LiH³⁺ at a bond length of 0.8, 4dσ state: a lower bound for an excited state, by cutting at its nodes

An electron moves around two fixed nuclei on the z axis: A, of charge 3, at z = −0.4, and B, of charge 1, at z = 0.4. Its distances are a from A and b from B. In atomic units, without the constant Coulomb energy between A and B,
  H = −∇²/2 + V, with V = −3/a − 1/b.
Use the prolate spheroidal coordinates λ = 5(a + b)/4 and μ = 5(a − b)/4, and let p = λ² − μ², so that λ ≥ 1, −1 ≤ μ ≤ 1 and V = 5μ/p − 10λ/p. The eigenfunctions with angular momentum 0 about the axis can be taken to be a function of λ times a function of μ. E is the energy of the one with one node in λ and two nodes in μ, named here by its united-atom limit. Numerically, E ≈ −0.510540 (computed). The task is to prove E ≥ −0.511 without a basis set.

On functions of λ and μ, 0.32p(H + 0.511) acts as the sum of
  L = −(λ² − 1)∂²/∂λ² − 2λ∂/∂λ + 0.16352λ² − 3.2λ and
  M = −(1 − μ²)∂²/∂μ² + 2μ∂/∂μ + 1.6μ − 0.16352μ².
Let F be L's eigenvalue with one node, and G be M's with two nodes. If −0.511 is replaced by a higher energy, F + G falls, because p > 0, and it vanishes at E. So the claim is that F + G ≥ 0. Numerically F ≈ −5.96695 and G ≈ 5.97522, so the two lower bounds can afford to lose 0.00827 between them.

To bound an eigenvalue with n nodes, cut the range at any n points. Vanishing there is n conditions, so by the min–max principle the eigenvalue is at least the lowest of the pieces' own lowest eigenvalues, for functions that vanish at the cuts. Nothing is lost if the cuts are at the true nodes. By Barta's inequality, a piece's lowest eigenvalue is at least the infimum of w = Lφ/φ, or Mφ/φ, for any smooth φ that is positive inside it. Take φ to be exp(−S) times a factor that vanishes at the cuts, with separate coefficients in S on each piece. Each round works on one variable, and first tries moving its cuts, if any are free to move. If there are none, or that wins back too little of the loss, it adds a term instead. The terms to try are drawn at random from a short list, with some constants sized from the computed mean of λ on its outermost piece. They are judged by the total over the pieces, since moving the cuts can share out a gain. Optimized values are only computed. The losses come from the printed numbers, as does the final percentage, which is rounded up.

A hydrogen-like 4d orbital with this energy has its radial node at r ≈ 2.97. At that distance from the axis in the midplane, λ = √(1 + 6.25r²), so first cut at λ = 7.5.
On 1 ≤ λ ≤ 7.5, with φ = (7.5 − λ) exp(−αλ),
  w = −α²(λ² − 1) + (2α − 3.2)λ + 0.16352λ² − 2α(λ² − 1)/(7.5 − λ) + 2λ/(7.5 − λ).
The best choice is α ≈ −0.061, for which inf w ≈ −7.97.
On λ ≥ 7.5, with φ = (λ − 7.5) exp(−αλ),
  w = −α²(λ² − 1) + (2α − 3.2)λ + 0.16352λ² + 2α(λ² − 1)/(λ − 7.5) − 2λ/(λ − 7.5).
The best choice is α ≈ 0.254, for which inf w ≈ −7.41.

First cut μ at the nodes of the united atom's spherical harmonic, μ = −0.58 and 0.58. With only μ in S, some piece has no bound (computed), so include μ² too.
On −1 ≤ μ ≤ −0.58, with φ = (−0.58 − μ) exp(−αμ − βμ²),
  w = 2β(1 − μ²) + (1.6 − 2α)μ − (4β + 0.16352)μ² − 2α(1 − μ²)/(−0.58 − μ) − 2μ/(−0.58 − μ) − 4βμ(1 − μ²)/(−0.58 − μ) − (1 − μ²)(α + 2βμ)².
The best choice is α ≈ 1.005 and β ≈ 0.1383, for which inf w ≈ 4.46.
On −0.58 ≤ μ ≤ 0.58, with φ = (0.58 + μ)(0.58 − μ) exp(−αμ − βμ²),
  w = 2β(1 − μ²) + (1.6 − 2α)μ − (4β + 0.16352)μ² − (6μ² − 2)/((0.58 + μ)(0.58 − μ)) − 4αμ(1 − μ²)/((0.58 + μ)(0.58 − μ)) − 8βμ²(1 − μ²)/((0.58 + μ)(0.58 − μ)) − (1 − μ²)(α + 2βμ)².
The best choice is α ≈ 0.078 and β ≈ −0.078, for which inf w ≈ 5.75.
On 0.58 ≤ μ ≤ 1, with φ = (μ − 0.58) exp(−αμ − βμ²),
  w = 2β(1 − μ²) + (1.6 − 2α)μ − (4β + 0.16352)μ² + 2α(1 − μ²)/(μ − 0.58) + 2μ/(μ − 0.58) + 4βμ(1 − μ²)/(μ − 0.58) − (1 − μ²)(α + 2βμ)².
The best choice is α ≈ −1.14 and β ≈ 0.284, for which inf w ≈ 7.34.

Round 1. The bounds lose 2.0 on F and 1.5 on G, so work on F. An attempt to move the cut gains little. The piece whose bound is furthest below its own computed level is λ ≥ 7.5, where the best S is about 0.25λ, for which w is 32.9, −2.9, −7.4, −0.4 and 51.5 at λ = 7.8, 9.3, 12.4, 20.2 and 35.5. Try another term in S:
  term | inf w on each piece
  1/(1 + λ) | −6.328, −5.832
  ln(20 + λ) | −6.939, −6.647
  ln(λ) | −6.180, −5.452
Keep ln(λ), which has the highest total, so that S = αλ + β ln(λ).

Round 2. The bounds lose 0.21 on F and 1.5 on G, so work on G. The lowest piece is −1 ≤ μ ≤ −0.58. A piece's level rises as it shrinks, so adjust the cuts numerically, towards equal bounds. Rounded, the new cuts are at μ = −0.65686 and 0.47926, and inf w on the pieces is 5.9665, 5.9667 and 5.9665.

Round 3. The bounds lose 0.21 on F and 0.0087 on G, so work on F. The lowest piece is 1 ≤ λ ≤ 7.5. A piece's level rises as it shrinks, so adjust the cut numerically, towards equal bounds. Rounded, the new cut is at λ = 7.26, and inf w on the pieces is −5.9781 and −5.9784.

Round 4. The bounds lose 0.011 on F and 0.0087 on G, so work on F. An attempt to move the cut gains little. The piece whose bound is furthest below its own computed level is λ ≥ 7.26, where the best S is about 0.4017λ − 1.897 ln(λ), for which w is −5.935, −5.951, −5.974, −5.914 and −5.105 at λ = 7.5, 9.1, 12.2, 20 and 35.3. Try another term in S:
  term | inf w on each piece
  λ³ | −5.9767, −5.9784
  1/(10 + λ) | −5.9778, −5.9655
  λ² | −5.9770, −5.9784
On the unbounded piece, λ² or λ³ would send w to −∞, so neither is ever used there, and the last entry in such a row is just the old bound.
Keep 1/(10 + λ), which has the highest total, so that S = αλ + β ln(λ) + γ/(10 + λ).

Round 5. The bounds lose 0.011 on F and 0.0087 on G, so work on F. The lowest piece is 1 ≤ λ ≤ 7.26. A piece's level rises as it shrinks, so adjust the cut numerically, towards equal bounds. Rounded, the new cut is at λ = 7.256, and inf w on the pieces is −5.9744 and −5.9745.

Round 6. The bounds lose 0.0076 on F and 0.0087 on G, so work on G. An attempt to move the cuts gains little. The piece whose bound is furthest below its own computed level is 0.47926 ≤ μ ≤ 1, where the best S is about −0.74268μ + 0.199μ², for which w is 8.6037, 6.1099, 5.9679, 5.9744 and 5.9749 at μ = 0.51, 0.62, 0.74, 0.85 and 0.96. Try another term in S:
  term | inf w on each piece
  1/(2 + μ) | 5.9737, 5.9671, 5.9817
  ln(2 + μ) | 5.9739, 5.9671, 5.9815
  ln(1 + μ²) | 5.9750, 5.9668, 5.9819
  1/(2 − μ) | 5.9749, 5.9676, 5.9786
Keep ln(1 + μ²), which has the highest total, so that S = αμ + βμ² + γ ln(1 + μ²).

Round 7. The bounds lose 0.0076 on F and 0.0084 on G, so work on G. The lowest piece is −0.65686 ≤ μ ≤ 0.47926. A piece's level rises as it shrinks, so adjust the cuts numerically, towards equal bounds. Rounded, the new cuts are at μ = −0.65686 and 0.47862, and inf w on the pieces is 5.97498, 5.97485 and 5.97484.

Round 8. The bounds lose 0.0076 on F and 0.00038 on G, so work on F. An attempt to move the cut gains little. The piece whose bound is furthest below its own computed level is 1 ≤ λ ≤ 7.256, where the best S is about 0.397563λ − 1.8466 ln(λ) + 1/(10 + λ), for which w is −5.8664, −5.9737, −5.9727, −5.9718 and −5.8604 at λ = 1.3, 2.7, 4.1, 5.5 and 6.8. Try another term in S:
  term | inf w on each piece
  1/λ | −5.9682, −5.9738
  1/(1 + λ) | −5.9658, −5.9735
  ln(1 + λ) | −5.9696, −5.9736
Keep 1/(1 + λ), which has the highest total, so that S = αλ + β ln(λ) + γ/(10 + λ) + δ/(1 + λ).

The bounds are now about −5.97351 and 5.97484, whose sum is safely positive. So it is enough to prove F ≥ −5.974 and G ≥ 5.974. On each piece, try subsets of the terms, and keep the fewest that leave room for rounding. Round their coefficients one at a time, optimizing the rest again. With these rounded coefficients, each piece's inequality is one for a polynomial on an interval, and is proved by Bernstein subdivision:
  1 ≤ λ ≤ 7.256: φ = (7.256 − λ) exp(−S) with S = 0.434λ − 3.59 ln(λ) − 38/(10 + λ) − 5/(1 + λ) gives w ≥ −5.974
  λ ≥ 7.256: φ = (λ − 7.256) exp(−S) with S = 0.40437λ − 1.9573 ln(λ) − 0.4/(1 + λ) gives w ≥ −5.974
  −1 ≤ μ ≤ −0.65686: φ = (−0.65686 − μ) exp(−S) with S = 1.971μ + 0.223μ² + 0.57 ln(1 + μ²) gives w ≥ 5.974
  −0.65686 ≤ μ ≤ 0.47862: φ = (0.47862 − μ)(0.65686 + μ) exp(−S) with S = 0.2663μ − 0.0068μ² gives w ≥ 5.974
  0.47862 ≤ μ ≤ 1: φ = (μ − 0.47862) exp(−S) with S = −1.085μ + 0.177μ² + 0.38 ln(1 + μ²) gives w ≥ 5.974
Hence F + G ≥ 0, and E ≥ −0.511, which is within 0.091% of the computed E.